A local average in the hard-core lattice gas on a three-dimensional net with coordination 4 and 6

The infinite net has sites A, B and C in each cell (x,y,z). The bonds are A–B, A–B(−1,1,0), A–C(0,0,−1), A–C(0,1,−1), B–B(0,0,1), B–C, B–C(1,0,0) and their translates, where a bare letter means cell 0. Each site holds n = 0 or 1 particles. The Boltzmann weight has a factor (1 − nᵢnⱼ) for each bond and (1/4)^nᵢ for each site. Bound ⟨nᵢ⟩ on site A, averaged over the lattice's symmetries, in any periodic Gibbs state.

Bounds are rounded outwards (lower ones down, upper ones up), and the gaps between them come from the printed numbers.

Averaging over lattice symmetries keeps a state Gibbs. In a Gibbs state any finite set of free sites has Boltzmann probabilities given its boundary (the Dobrushin–Lanford–Ruelle equations), but the boundary's distribution is unknown. So any quantity's average lies between its least and greatest conditional mean, and terms that average to zero by symmetry may be added to it first. The tables give these conditional means, with one boundary state for each distinct row of means, and in each ⟨X⟩ is the wanted average. Boundary states that break an exclusion, or leave the free sites no allowed state, cannot occur and are left out.

Let site 0 = A be free, with the boundary 1 = B, 2 = B(−1,1,0), 3 = C(0,0,−1), 4 = C(0,1,−1). Take X = n₀ and Y = (n₃ + n₄)/2. By symmetry ⟨X⟩ = ⟨Y⟩.
boundary | odds 0:1 | X | Y | X − (X − Y) | X − (1/6)(X − Y)
0000 | 4:1 | 1/5 | 0 | 0 | 1/6
0001 | 1:0 | 0 | 1/2 | 0.500 | 0.083
0011 | 1:0 | 0 | 1 | 1.000 | 1/6
0100 | 1:0 | 0 | 0 | 0 | 0
X − (X − Y) is least at 0000 and 0100, so ⟨X⟩ ≥ 0. X − (1/6)(X − Y) is greatest at 0000 and 0011, so ⟨X⟩ ≤ 1/6.

Let sites 0 = C(0,0,−1) and 1 = A be free, with the boundary 2 = A(0,−1,0), 3 = B(0,0,−1), 4 = B(−1,0,−1), 5 = B, 6 = B(−1,1,0), 7 = C(0,1,−1). Take X = (n₀ + n₁)/2 and Y = (n₂ + n₇)/2. By symmetry ⟨X⟩ = ⟨Y⟩.
boundary | odds 00:01:10 | X | Y | X − (X − Y) | X − (2/17)(X − Y)
000000 | 4:1:1 | 1/6 | 0 | 0 | 5/34
000001 | 4:0:1 | 1/10 | 1/2 | 0.500 | 5/34
000010 | 4:0:1 | 1/10 | 0 | 0 | 0.088
001001 | 1:0:0 | 0 | 1/2 | 0.500 | 0.059
001010 | 1:0:0 | 0 | 0 | 0 | 0
100001 | 1:0:0 | 0 | 1 | 1.000 | 0.118
X − (X − Y) is least at 000000, 000010 and 001010, so ⟨X⟩ ≥ 0. X − (2/17)(X − Y) is greatest at 000000 and 000001, so ⟨X⟩ ≤ 5/34.

Using every such identity gives a linear program for the boundary states' probabilities. Each row below adds one set of free sites, which replaces any that it contains. Gaps are relative to |⟨nᵢ⟩|, which is 0.126 at the last row's midpoint.
region added | unknowns | ⟨nᵢ⟩ ≥ | ⟨nᵢ⟩ ≤ | gap | time
each single site | 34 | 0.099 | 0.167 | 54% | 0.01 s
C(0,0,−1), A | 50 | 0.099 | 0.141 | 33% | 0.01 s
A, B(−1,1,0) | 218 | 0.115 | 0.131 | 13% | 0.05 s
B, B(0,0,1) | 382 | 0.117 | 0.131 | 11% | 0.1 s
C(0,1,−1), A, A(0,1,0) | 434 | 0.1213 | 0.1301 | 7.0% | 0.1 s
C(0,1,−1), A, B(−1,1,0) | 754 | 0.1224 | 0.1300 | 6.0% | 0.3 s
C(0,0,−1), C(0,1,−1), A, A(0,1,0) | 898 | 0.1224 | 0.1296 | 5.7% | 0.5 s
C(0,1,−1), C(0,2,−1), A, A(0,1,0), A(0,2,0) | 1,342 | 0.1224 | 0.1296 | 5.7% | 2 s

In row 5, the range is [0.0000, 0.2001] from one region and its own symmetries alone, [0.1066, 0.1403] with identities between single sites and [0.1205, 0.1318] with those between pairs. The largest shifts, in total variation, that each neighbour alone can cause in a site's distribution sum to as much as 6×1/5 = 1.20, so Dobrushin's criterion does not apply. With the weight (1/4)^(nᵢ) changed to w^(nᵢ), row 5 gives [0.0686, 0.0701] at w = 1/10, [0.0962, 0.1003] at w = 1/6, [0.1523, 0.1709] at w = 2/5 and [0.1782, 0.2112] at w = 3/5.